Ground-state positivity for the transverse-field Ising model on a hexagon

Each site has a spin ½ with Pauli matrices X, Y, Z, and a string is a product of these. Without a trial state, bound ⟨O⟩ from below in every ground state, for
  (a) H = 4Z₁Z₂ + 4Z₁Z₆ + 4Z₂Z₃ + 4Z₃Z₄ + 4Z₄Z₅ + 4Z₅Z₆ − 5X₁ − 5X₂ − 5X₃ − 5X₄ − 5X₅ − 5X₆
    O = X₃
  (b) H = Z₁Z₂ + Z₁Z₆ + Z₂Z₃ + Z₃Z₄ + Z₄Z₅ + Z₅Z₆ − X₁ − X₂ − X₃ − X₄ − X₅ − X₆
    O = X₆
  (c) H = Z₁Z₂ + Z₁Z₆ + Z₂Z₃ + Z₃Z₄ + Z₄Z₅ + Z₅Z₆ − 2X₁ − 2X₂ − 2X₃ − 2X₄ − 2X₅ − 2X₆
    O = X₄
  (d) H = Z₁Z₂ + Z₁Z₆ + Z₂Z₃ + Z₃Z₄ + Z₄Z₅ + Z₅Z₆ − 3X₁ − 3X₂ − 3X₃ − 3X₄ − 3X₅ − 3X₆
    O = X₄

Lower bounds are rounded down. Percentages come from the rounded numbers as printed.

(a) No operator A can lower a ground state's energy E₀, so ⟨A†[H, A]⟩ = ⟨A†(H − E₀)A⟩ ≥ 0. Write Re for the Hermitian part. Squares have nonnegative means in any state. Take
  A₁ = 2Z₃ − iY₃
    [H, A₁] = −8Z₂X₃ − 8X₃Z₄ + 20iY₃ − 10Z₃
    Re(A₁†[H, A₁]) = −40 − 8Z₂Z₃ − 8Z₃Z₄ + 50X₃
  A₂ = 8 + 8Z₃Z₄ − 5iY₃Z₄
    A₂†A₂ = 153 + 128Z₃Z₄ − 80X₃
Let W = 16Re(A₁†[H, A₁]) + A₂†A₂, and compare it with O term by term:
operator | coefficient in W | in 720·O
X₃ | 16·50 − 80 = 720 | 720
Z₂Z₃ | 16·(−8) = −128 | 0
Z₃Z₄ | 16·(−8) + 128 = 0 | 0
1 | 16·(−40) + 153 = −487 | 0
So 720·O = W + 487 + 128Z₂Z₃. As ⟨W⟩ ≥ 0 and no string's mean exceeds 1 in size, ⟨O⟩ ≥ (487 − 128)/720 = 359/720 ≥ 0.4986.

Numerically (uncertified) the mean is 0.788, of which the bound proves 63%.

(b) Take
  A₁ = 2Z₆ − iY₆
    [H, A₁] = −2Z₁X₆ − 2Z₅X₆ + 4iY₆ − 2Z₆
    Re(A₁†[H, A₁]) = −8 − 2Z₁Z₆ − 2Z₅Z₆ + 10X₆
  A₂ = 9Y₆ + 4iZ₆ + 4iZ₁X₆ + 4iZ₅X₆
    A₂†A₂ = 129 − 72X₆ + 72Z₁Z₆ + 72Z₅Z₆ + 32Z₁Z₅
Let W = 36Re(A₁†[H, A₁]) + A₂†A₂:
operator | in W | in 288·O
X₆ | 36·10 − 72 = 288 | 288
Z₁Z₆ | 36·(−2) + 72 = 0 | 0
Z₅Z₆ | 36·(−2) + 72 = 0 | 0
Z₁Z₅ | 32 | 0
1 | 36·(−8) + 129 = −159 | 0
So 288·O = W + 159 − 32Z₁Z₅. Thus ⟨O⟩ ≥ (159 − 32)/288 = 127/288 ≥ 0.4409.

Numerically the mean is 0.644, of which the bound proves 68%.

(c) Take
  A₁ = 4Z₄ − 3iY₄
    [H, A₁] = −6Z₃X₄ − 6X₄Z₅ + 16iY₄ − 12Z₄
    Re(A₁†[H, A₁]) = −96 − 18Z₃Z₄ − 18Z₄Z₅ + 100X₄
  A₂ = 3Y₄ + 2iZ₄ + iZ₃X₄ + iX₄Z₅
    A₂†A₂ = 15 − 12X₄ + 6Z₃Z₄ + 6Z₄Z₅ + 2Z₃Z₅
Let W = Re(A₁†[H, A₁]) + 3A₂†A₂:
operator | in W | in 64·O
X₄ | 100 + 3·(−12) = 64 | 64
Z₃Z₄ | −18 + 3·6 = 0 | 0
Z₄Z₅ | −18 + 3·6 = 0 | 0
Z₃Z₅ | 3·2 = 6 | 0
1 | −96 + 3·15 = −51 | 0
So 64·O = W + 51 − 6Z₃Z₅. Thus ⟨O⟩ ≥ (51 − 6)/64 = 45/64 ≥ 0.7031.

Numerically the mean is 0.932, of which the bound proves 75%.

(d) Take
  A₁ = 9Z₄ − 7iY₄
    [H, A₁] = −14Z₃X₄ − 14X₄Z₅ + 54iY₄ − 42Z₄
    Re(A₁†[H, A₁]) = −756 − 98Z₃Z₄ − 98Z₄Z₅ + 780X₄
  A₂ = 6 − 7X₄ + 2iZ₃Y₄ + 2iY₄Z₅
    A₂†A₂ = 93 − 84X₄ + 28Z₃Z₄ + 28Z₄Z₅ + 8Z₃Z₅
Let W = 2Re(A₁†[H, A₁]) + 7A₂†A₂:
operator | in W | in 972·O
X₄ | 2·780 + 7·(−84) = 972 | 972
Z₃Z₄ | 2·(−98) + 7·28 = 0 | 0
Z₄Z₅ | 2·(−98) + 7·28 = 0 | 0
Z₃Z₅ | 7·8 = 56 | 0
1 | 2·(−756) + 7·93 = −861 | 0
So 972·O = W + 861 − 56Z₃Z₅. Thus ⟨O⟩ ≥ (861 − 56)/972 = 805/972 ≥ 0.8281.

Numerically the mean is 0.971, of which the bound proves 85%.